Seven impenetrable particles of unequal masses

Point particles of masses 2, 4, 4, 6, 3, 4 and 6 keep that order in a hard box of length 1. H = −Σ(1/mᵢ)∂ᵢ², and ψ vanishes at every contact, so this is a billiard in a 7-simplex. Bound its ground energy E, in units of π².

Bounds are rounded outwards (lower ones down, upper ones up). Percentages come from the printed bounds.

Equal masses m are free fermions with E = 140/m, and adding mass lowers E, so 70/3 ≤ E ≤ 70.

Let s₀, …, s₇ be the gaps. Their product φ is positive, and its local energy Hφ/φ, whose minimum is a lower bound (Barta), is 1/(s₀s₁) + 1/(2s₁s₂) + 1/(2s₂s₃) + 1/(3s₃s₄) + 2/(3s₄s₅) + 1/(2s₅s₆) + 1/(3s₆s₇). Apply AM–GM with the weights (8, 4, 5, 3, 6, 4, 5)/35. The resulting monomial is least at s = (8, 12, 9, 8, 9, 10, 9, 5)/70, so π²E ≥ 8×35³/(5⁵·8¹⁶·9²⁷·10¹⁰·12¹²·16¹⁶·18⁹·20⁵·30⁵)^(1/35), or E ≥ 23.24.

Dropping the kinetic energy of every (k + 1)-th particle turns it into a wall that may stand anywhere. A block between walls costs e/length², and by Hölder the blocks together cost at least (Σ∛e)³. Unequal blocks are triangles and tetrahedra, certified by finite elements. Their e and all cube roots are rounded down.

k | frozen particles | blocks' masses and e | cost
1 | 1, 3, 5, 7 | (4) 1/4; (6) 1/6; (4) 1/4 | (0.629 + 0.550 + 0.629)³ ≥ 5.910
1 | 2, 4, 6 | (2) 1/2; (4) 1/4; (3) 1/3; (6) 1/6 | (0.793 + 0.629 + 0.693 + 0.550)³ ≥ 18.92
2 | 1, 4, 7 | (4, 4) 5/4; (3, 4) 1.450 | (1.077 + 1.131)³ ≥ 10.76
2 | 2, 5 | (2) 1/2; (4, 6) 1.031; (4, 6) 1.031 | (0.793 + 1.010 + 1.010)³ ≥ 22.25
2 | 3, 6 | (2, 4) 1.821; (6, 3) 1.214; (6) 1/6 | (1.221 + 1.066 + 0.550)³ ≥ 22.83
3 | 1, 5 | (4, 4, 6) 3.062; (4, 6) 1.031 | (1.452 + 1.010)³ ≥ 14.92
3 | 2, 6 | (2) 1/2; (4, 6, 3) 3.506; (6) 1/6 | (0.793 + 1.519 + 0.550)³ ≥ 23.44
3 | 3, 7 | (2, 4) 1.821; (6, 3, 4) 3.381 | (1.221 + 1.500)³ ≥ 20.14
3 | 4 | (2, 4, 4) 4.581; (3, 4, 6) 3.419 | (1.660 + 1.506)³ ≥ 31.73

Each particle moves in k of its k + 1 rows, so E ≥ 5.910 + 18.92 ≥ 24.83, E ≥ (10.76 + 22.25 + 22.83)/2 ≥ 27.92 and E ≥ (14.92 + 23.44 + 20.14 + 31.73)/3 ≥ 30.07. From above, try Πsᵃ, with a power a for each gap.

gap | adjacent Σ1/m | a | Σ(1/m)/(2a − 1) | mean s
s₀ | 1/2 | 3/2 | 1/4 | 4/31.5 = 0.127
s₁ | 1/2 + 1/4 = 3/4 | 7/4 | 3/10 | 4.5/31.5 = 0.143
s₂ | 1/4 + 1/4 = 1/2 | 3/2 | 1/4 | 4/31.5 = 0.127
s₃ | 1/4 + 1/6 = 5/12 | 3/2 | 5/24 | 4/31.5 = 0.127
s₄ | 1/6 + 1/3 = 1/2 | 3/2 | 1/4 | 4/31.5 = 0.127
s₅ | 1/3 + 1/4 = 7/12 | 3/2 | 7/24 | 4/31.5 = 0.127
s₆ | 1/4 + 1/6 = 5/12 | 3/2 | 5/24 | 4/31.5 = 0.127
s₇ | 1/6 | 1 | 1/6 | 3/31.5 = 0.095

With Σ(2a + 1) = 31.5 and the fourth column's sum, Dirichlet's integral gives π²E ≤ 30.5×29.5×(77/40)/4. A polynomial factor improves on it:

degree | terms | E ≤ | excess over 31.73 | time
0 | 1 | 43.88 | 38% | 6 ms
1 | 8 | 43.65 | 38% | 7 ms
2 | 36 | 40.30 | 27% | 9 ms
3 | 120 | 39.57 | 25% | 20 ms

So 31.73 ≤ E ≤ 39.57, where the lower bound is the cost of freezing particle 4, since each row is a bound by itself. The last trial state has the mean gaps (0.127, 0.147, 0.129, 0.123, 0.129, 0.134, 0.121, 0.090).